A waveguide of width 4 with three bulges

x | 0 | 1 | 7 | 13 | 15 | 21 | 24 | 25 | 27 | 29 | 32 | 33
ceiling | 4 | 3 | 7 | 7 | 8 | 11 | 10 | 8 | 5 | 7 | 5 | 4
floor | 0 | 0 | 1 | 2 | 3 | 4 | 2 | 3 | 3 | 2 | 1 | 0

Two hard walls run straight between these heights, and level beyond them. Bound the eigenvalues λₙ of −∇² below the continuum.

Bounds are rounded outwards (lower ones down, upper ones up), and all levels with the potential V are rounded down. Gaps and percentages come from the printed numbers, and those over 300% keep two significant digits.

The continuum's edge is π²/16 = 0.6168503. A cross-section of width w costs at least V = π²/w², so the lowest level of −f″ + Vf is a lower bound. Trial states f(x) times the local transverse ground state instead see W = V + (π²(a² + ab + b²)/3 + (a − b)²/4)/w², where a and b are the floor's and ceiling's slopes. So every level of −f″ + Wf is an upper bound (Born–Huang).

x | w | a, b | Ww²
0 to 1 | 4 to 3 | 0, −1 | 4π²/3 + 1/4 = 13.41
1 to 7 | 3 to 6 | 1/6, 2/3 | 43π²/36 + 1/16 = 11.85
7 to 13 | 6 to 5 | 1/6, 0 | 109π²/108 + 1/144 = 9.968
13 to 15 | 5 | 1/2, 1/2 | 5π²/4 = 12.34
15 to 21 | 5 to 7 | 1/6, 1/2 | 121π²/108 + 1/36 = 11.09
21 to 24 | 7 to 8 | −2/3, −1/3 | 34π²/27 + 1/36 = 12.46
24 to 25 | 8 to 5 | 1, −2 | 2π² + 9/4 = 21.99
25 to 27 | 5 to 2 | 0, −3/2 | 7π²/4 + 9/16 = 17.83
27 to 29 | 2 to 5 | −1/2, 1 | 5π²/4 + 9/16 = 12.90
29 to 32 | 5 to 4 | −1/3, −2/3 | 34π²/27 + 1/36 = 12.46
32 to 33 | 4 | −1, −1 | 2π² = 19.74

At the energy edge − κ², the solution that decays on the left starts with f′/f = κ. By Sturm, a level lies lower exactly if f has a node or ends with f′/f < −κ. In unit steps, integrate with each step's least V at κ = 0.6, and with its largest W at κ = 0.51. The integration carries unrounded values.

to x | w there | least V | f′/f | largest W | f′/f
1 | 3 | 0.617 | 0.600 | 1.490 | 0.979
2 | 7/2 | 0.806 | 0.706 | 1.317 | 0.980
3 | 4 | 0.617 | 0.630 | 0.967 | 0.819
4 | 9/2 | 0.487 | 0.533 | 0.741 | 0.672
5 | 5 | 0.395 | 0.440 | 0.585 | 0.544
6 | 11/2 | 0.326 | 0.355 | 0.474 | 0.431
7 | 6 | 0.274 | 0.275 | 0.392 | 0.327
8 | 35/6 | 0.274 | 0.230 | 0.293 | 0.196
9 | 17/3 | 0.290 | 0.214 | 0.310 | 0.124
10 | 11/2 | 0.307 | 0.218 | 0.330 | 0.086
11 | 16/3 | 0.326 | 0.235 | 0.350 | 0.073
12 | 31/6 | 0.347 | 0.263 | 0.373 | 0.084
13 | 5 | 0.370 | 0.297 | 0.399 | 0.116
14 | 5 | 0.395 | 0.334 | 0.493 | 0.222
15 | 5 | 0.395 | 0.353 | 0.493 | 0.291
16 | 16/3 | 0.347 | 0.328 | 0.443 | 0.292
17 | 17/3 | 0.307 | 0.286 | 0.390 | 0.252
18 | 6 | 0.274 | 0.236 | 0.345 | 0.192
19 | 19/3 | 0.246 | 0.182 | 0.308 | 0.119
20 | 20/3 | 0.222 | 0.124 | 0.276 | 0.033
21 | 7 | 0.201 | 0.060 | 0.249 | −0.076
22 | 22/3 | 0.184 | −0.014 | 0.254 | −0.198
23 | 23/3 | 0.168 | −0.108 | 0.232 | −0.414
24 | 8 | 0.154 | −0.241 | 0.212 | −1.004
25 | 5 | 0.154 | −0.462 | 0.880 | −3.959
26 | 7/2 | 0.395 | −0.593 | 1.456 | node
27 | 2 | 0.806 | −0.254 | 4.459 | –
28 | 7/2 | 0.806 | 0.271 | 3.225 | –
29 | 5 | 0.395 | 0.320 | 1.053 | –
30 | 14/3 | 0.395 | 0.346 | 0.572 | –
31 | 13/3 | 0.453 | 0.400 | 0.663 | –
32 | 4 | 0.526 | 0.473 | 0.779 | –
33 | 4 | 0.617 | 0.559 | 1.234 | –

The first ends above −0.6 with no node, so no level is below 0.2568. The second has a node, so λ₁ ≤ 0.3568. These and finer steps give these levels, where with V only the first is a bound:

step | levels with V | with W
1 | 0.2588, 0.3557, 0.4220, 0.5292, 0.5786 | 0.3522, 0.4117, 0.5453
1/4 | 0.2729, 0.3666, 0.4430, 0.5568, 0.60885 | 0.3347, 0.3993, 0.5228
1/32 | 0.2772, 0.3700, 0.4491, 0.5642, 0.61419 | 0.3301, 0.3959, 0.5167

Cutting off a lead 1.5 widths down with a Robin wall of coefficient κ leaves a tail that costs at least its threshold minus κ². So λₙ is at least the smaller of that and the cut region's n-th level, which finite elements bound by Lehmann–Goerisch. The same functions, with tails that decay at the rate κ, give upper bounds. Binding is the edge minus the upper bound.

n | κ | lower | upper | binding/edge | gap/binding
1 | 0.5492 | 0.315071 | 0.315073 | 48.9% | 0.00066%
2 | 0.475 | 0.391111 | 0.391113 | 36.6% | 0.00089%
3 | 0.3422 | 0.499706 | 0.499708 | 19.0% | 0.0017%
4 | 0.1037 | 0.606070 | 0.606077 | 1.75% | 0.065%

Neumann cuts at x = 0 and 33 leave level 5 at or above 0.7355, so exactly four levels lie below the edge. Of the binding energies of the first four, in steps of 1/32, V gives 113%, 109%, 143% and 490%, and W gives 95%, 98%, 85% and nothing. The stepped V also has one spurious level.